Sums of squares for the gap of a 5-state chain with a matrix-product ground state

On an infinite chain with the states |0⟩, |1⟩, |2⟩, |3⟩, |4⟩, Ω has amplitudes ⋯A(s₁)A(s₂)⋯, where
A(0) = [[1,0,0], [0,−1,0], [0,0,−1]]
A(1) = [[0,2,0], [0,0,2], [2,0,0]]
A(2) = [[0,0,1], [−1,0,0], [0,−2,0]]
A(3) = [[0,1,0], [0,0,−2], [2,0,0]]
A(4) = [[0,0,1], [1,0,0], [0,1,0]]
In H = Σhᵢ, each h = P₁ + 3P₂ + 3P₃ acts on 2 adjacent sites. The P's project on the spans of these vectors:
P₁: |14⟩ − |41⟩; 2|00⟩ − |14⟩; |12⟩ + |23⟩ − 2|34⟩ + |43⟩; |14⟩ − 2|21⟩ − |23⟩ − 2|32⟩ + |43⟩; |12⟩ + |21⟩ − |23⟩ + 2|32⟩ + 2|34⟩ + |43⟩; 2|12⟩ + |14⟩ + 2|21⟩ − |23⟩ + |32⟩ − |34⟩ + 2|41⟩ − |43⟩
P₂: |01⟩ + |03⟩ + |10⟩ + |30⟩; |01⟩ + |03⟩ + |22⟩ − |24⟩; |01⟩ + |10⟩ − |22⟩ − |24⟩ + |42⟩ + |44⟩; |01⟩ − |03⟩ − |10⟩ + |22⟩ + |24⟩ + |30⟩ + |42⟩ + |44⟩; |01⟩ − |03⟩ − 2|22⟩ − 2|24⟩ + |30⟩ − 2|44⟩
P₃: |02⟩ + |04⟩ − |11⟩ + |13⟩ − |20⟩ + |31⟩ − |33⟩ − |40⟩; |02⟩ − |20⟩ − |31⟩ + |33⟩ − 2|40⟩; |02⟩ − 2|04⟩ − |11⟩ − |20⟩ + |31⟩ − |33⟩; 2|02⟩ − |04⟩ − |13⟩ − |31⟩ + |33⟩ + |40⟩; |02⟩ + |04⟩ − |11⟩ + 3|20⟩ − 2|33⟩ − |40⟩
Bound the bulk gap Δ.

All bounds are rounded outwards (lower ones down, upper ones up). The percentage width comes from the printed bounds.

The entries of A(s₁)A(s₂) give the 2-site states that occur in Ω:
(1,1): |00⟩ − 2|12⟩ + 2|14⟩ + 2|21⟩ + 2|23⟩ − |32⟩ + |34⟩ + 2|41⟩ + 2|43⟩
(1,2): 2|01⟩ + |03⟩ − 2|10⟩ − 2|22⟩ + |24⟩ − |30⟩ − 2|42⟩ + |44⟩
(1,3): |02⟩ + |04⟩ + 4|11⟩ − 4|13⟩ − |20⟩ + 2|31⟩ − 2|33⟩ − |40⟩
(2,1): |02⟩ − |04⟩ + 4|11⟩ + 4|13⟩ − |20⟩ − 4|31⟩ − 4|33⟩ + |40⟩
(2,2): |00⟩ − 4|12⟩ + 2|14⟩ − 2|21⟩ − |23⟩ + 4|32⟩ − 2|34⟩ + 2|41⟩ + |43⟩
(2,3): −2|01⟩ + 2|03⟩ − 2|10⟩ − |22⟩ − |24⟩ + 2|30⟩ + |42⟩ + |44⟩
(3,1): −2|01⟩ − 2|03⟩ + 2|10⟩ + 2|22⟩ − 2|24⟩ + 2|30⟩ − |42⟩ + |44⟩
(3,2): 2|02⟩ − |04⟩ + 4|11⟩ + 2|13⟩ + 2|20⟩ + 4|31⟩ + 2|33⟩ − |40⟩
(3,3): |00⟩ + 2|12⟩ + 2|14⟩ − 4|21⟩ + 4|23⟩ + 2|32⟩ + 2|34⟩ + 2|41⟩ − 2|43⟩
They span 9 of 25 dimensions. Products of length 2 span all 3×3 matrices and 3 sites have exactly 9 zero-energy states. So on any longer stretch those differ only by their end indices, and Ω is the infinite chain's only one.

The transfer map E(X) = ΣA(s)XA(s)ᵀ is [[1,5,2], [2,1,8], [8,5,1]] on X₁₁,X₂₂,X₃₃ and [[−1,2,0], [3,1,0], [6,−1,−1]] on X₁₂,X₂₃,X₃₁ (likewise transposed). From (x + 1)²(x − 11)(x² + 8x + 25)(x² − 7)² = 0 its top eigenvalue is λ = 11, with left eigenvector L = diag(1, 1, 1) and right R = diag(10, 14, 15). The next in modulus is 5.00e^(±0.80πi), so the correlation length is 1.27.

One site has density matrix [[39,0,0,0,0], [0,156,0,8,0], [0,0,81,0,−23], [0,8,0,114,0], [0,0,−23,0,39]]/429. A single mode Σₓe^(ikx)(Oₓ − ⟨O⟩)Ω is orthogonal to Ω, so Δ is at most its energy f/S, where f and S are the Fourier sums over all x of ⟨O₀†HOₓ⟩ and of the connected Cₓ = ⟨O₀†Oₓ⟩. Cₓ and S come from unrounded values. The 9 best distinct bounds from the |s⟩⟨t|, with k the best multiple of π/2 or π/3 for each O:
O | ⟨O⟩ | C₀, C₁, C₂ | f | k | S | Δ ≤
|1⟩⟨0| | 0 | 1/11, −12/1573, 0.00925 | 0.1417 + 0.02889 cos k | π | 343/2717 | 0.894
|1⟩⟨2| | 0 | 27/143, −16/1573, −92/51909 | 0.3540 + 0.04806 cos k | π | 0.2037 | 1.51
|1⟩⟨3| | 8/429 | 0.265, −0.0359, −0.000194 | 0.390 − 0.0146 cos k | 2π/3 | 0.318 | 1.25
|1⟩⟨4| | 0 | 1/11, 4/121, 0.00971 | 0.1404 + 0.01400 cos k | 0 | 0.1791 | 0.863
|2⟩⟨2| | 27/143 | 0.153, −0.0121, 0.00972 | 0.357 + 0.0444 cos k | π | 0.208 | 1.51
|2⟩⟨4| | −23/429 | 0.0880, −0.00775, 0.00755 | 0.2007 − 0.01456 cos k | π | 0.1283 | 1.68
|3⟩⟨0| | 0 | 1/11, 2/1573, 0.00613 | 0.195 + 0.0703 cos k | π | 15/143 | 1.19
|3⟩⟨4| | 0 | 1/11, −68/4719, 0.00959 | 0.1953 − 0.01803 cos k | π | 0.1468 | 1.46
|4⟩⟨1| | 0 | 4/11, 4/121, 0.00971 | 0.833 − 0.000591 cos k | 0 | 0.452 | 1.85
Optimizing a plane wave of one tensor B that replaces the A's on 1, 2, 3 sites (36, 180, 900 parameters, 4 s) gives Δ ≤ 0.208, 0.164, 0.159 at k = π.

Lower bounds. Let εₘ be the least nonzero level of m consecutive terms with open ends. Terms more than 1 apart commute, so their products are ≥ 0, and ‖h‖ ≤ 3. Squaring the block and adding its translates, as Knabe did, then gives Δ ≥ (mεₘ − 3)/(m − 1), which no length below makes positive. More flexibly, a semidefinite program makes Σᵢⱼhᵢhⱼ/(m − |i − j|) − γΣhᵢ/m + Y⊗1 − 1⊗Y ≥ 0 on the block, where Y acts on the excited states of m − 1 terms, within each class of strings that they connect. Over all translates Y cancels and only distant products are missing, so H² ≥ γH and Δ ≥ γ.
m | largest matrix | εₘ ≥ | unknowns in Y | γ | seconds
2 | 42 | 0.1149 | 51 | fails (≈ −1.6) | 0.04
3 | 209 | 0.1371 | 2301 | 0.0528 | 5

What mattered at m = 3. Each version of that inequality is limited by a worst block state (uncertified), whose products at distance 0, 1, … add up to about the best γ, in units of its energy. With Y = 0 it has 23, 51, 26% of its energy on successive terms, whereas Y forces equal shares.
version | % of its energy in the leading parts of h | products by distance | γ
Y = 0 | P₃: 56, P₂: 25, P₁: 19 | 2.623, −3.677, 0.137 | none
no products beyond distance 1 | P₁: 37, P₃: 36, P₂: 27 | 2.268, −2.789 | none
full | P₃: 41, P₁: 35, P₂: 24 | 2.3115, −2.4538, 0.1952 | 0.0528
The best trial state puts 35, 22, 43% of its energy in P₁, P₂, P₃.

So 0.0528 ≤ Δ ≤ 0.159, a width of 67% of the upper bound. A ring of 6 sites has gap 0.155 (uncertified).